Nine quantum particles joined as a tree with three leaves: bounds from springs

Nine distinguishable particles of mass 1 move in the two-dimensional continuum at zero total momentum. They are bonded along 12, 13, 25, 28, 34, 56, 67, 89, and H = Σpᵢ²/2mᵢ + Σ_bonds v(r), with ħ = 1. Bound the ground-state energy E for v = −1/r and v = r^(3/2).

Bounds are rounded outwards (lower ones down, upper ones up), and the constants in their formulas in the safe direction. Percentages come from the printed numbers.

If the kinetic energy is at least Σap², with each p conjugate to its bond, then E is at least the sum of the lowest levels e(a) of ap² + v. The naive split divides each particle's 1/2m equally among its bonds. Any springs kr²/2 on the bonds give a split that wastes nothing: if their ground state has ⟨r²⟩ = D on a bond, then a = kD²/2 and p = Σₗ⟨rₗ·r⟩pₗ/⟨r²⟩ (optimized Hall–Post). In the tables D, a and e are rounded down in turn, and sums count each bond of a row. For k = 1 the normal modes' z = ω² solve (z − 1)(z − 3)(z³ − 5z² + 6z − 1)(z³ − 7z² + 12z − 3) = 0, and are 0.198, 0.300, 1, 1.55, 2.24, 3, 3.25, 4.46, so Σω = ΣD ≈ 10.38.
bonds | naive a | D | a
12, 25 | 1/4 + 1/6 = 5/12 | 1.241052 | 0.770105
13, 56 | 1/4 + 1/4 = 1/2 | 1.288864 | 0.830585
28 | 1/6 + 1/4 = 5/12 | 1.252861 | 0.784830
34, 67 | 1/4 + 1/2 = 3/4 | 1.357478 | 0.921373
89 | 1/4 + 1/2 = 3/4 | 1.354780 | 0.917714

For v = −1/r, scaling gives e(a) = −1/a. The best springs obey k ∝ 1/D^(3/2), solved by iteration (0.08 s) and rounded.
bond | naive e | e at k = 1 | tuned k | D | a | e
12 (×2) | −2.4000 | −1.2986 | 1 | 1.2511 | 0.7826 | −1.2778
13 (×2) | −2.0000 | −1.2040 | 0.84 | 1.4068 | 0.8312 | −1.2031
28 | −2.4000 | −1.2742 | 0.95 | 1.2950 | 0.7965 | −1.2555
34 (×2) | −1.3334 | −1.0854 | 0.64 | 1.6841 | 0.9075 | −1.1020
89 | −1.3334 | −1.0897 | 0.66 | 1.6506 | 0.8990 | −1.1124
Summing over bonds gives E ≥ −15.2002 (naive), −9.5399 (k = 1) and −9.5337 (tuned k). Parabolas α + 0.26 kr²/2 that touch v lie above it, so envelope theory gives Σα + Σω ≤ −7.1461 + 9.3414 × √0.26, and E ≤ −2.3829. A Gaussian with variances sD has ⟨H⟩ ≤ 2.3354/s − 8.3626/√s, so E ≤ −7.4861 at s = 0.312. Write it as exp(−ρ²/4s). Any function of this hyperradius ρ sees at most −0.58385∇² − 31.853/ρ in 16 dimensions, the operator that reproduces those terms, so E ≤ −7.7235. On a tree, a product of two-body ground states has no cross terms, so E ≤ 8 e(1) ≤ −8.0000.
Thus −9.5337 ≤ E ≤ −8.0000. Relative to the best upper bound, the three splits fall short by 90%, 19% and 19%, and the envelope misses by 70%. Tuning the springs closes under 1% of the gap left at k = 1.

For v = r^(3/2), scaling gives e(a) ≥ 1.88446 a^(3/7). The best springs obey k ∝ 1/D^(1/4), solved by iteration (0.08 s) and rounded.
bond | naive e | e at k = 1 | tuned k | D | a | e
12 (×2) | 1.294 | 1.684866 | 1 | 1.241587 | 0.770769 | 1.685488
13 (×2) | 1.400 | 1.740352 | 0.99 | 1.295534 | 0.830812 | 1.740556
28 | 1.294 | 1.698598 | 1 | 1.253551 | 0.785695 | 1.699400
34 (×2) | 1.665 | 1.819470 | 0.97 | 1.377588 | 0.920408 | 1.818653
89 | 1.665 | 1.816370 | 0.98 | 1.367822 | 0.916759 | 1.815559
Summing over bonds gives E ≥ 11.677 (naive), 14.004344 (k = 1) and 14.004353 (tuned k). Parabolas α + 1.49 kr²/2 that touch v lie above it, so envelope theory gives Σα + Σω ≤ 2.121 + 10.315 × √1.49, and E ≤ 14.713. A Gaussian with variances sD has ⟨H⟩ ≤ 2.57872/s + 15.1070 s^(3/4), so E ≤ 14.019 at s = 0.429. Functions of its hyperradius see at most −0.644680∇² + 1.91040 ρ^(3/2) in 16 dimensions, so E ≤ 14.017. On a tree, a product of two-body ground states has no cross terms, so E ≤ 8 e(1) ≤ 15.076, as e(1) ≤ 1.88447.
Thus 14.004353 ≤ E ≤ 14.017. Relative to the best upper bound, the three splits fall short by 17%, 0.090% and 0.090%, and the envelope misses by 5.0%. Tuning the springs closes under 1% of the gap left at k = 1.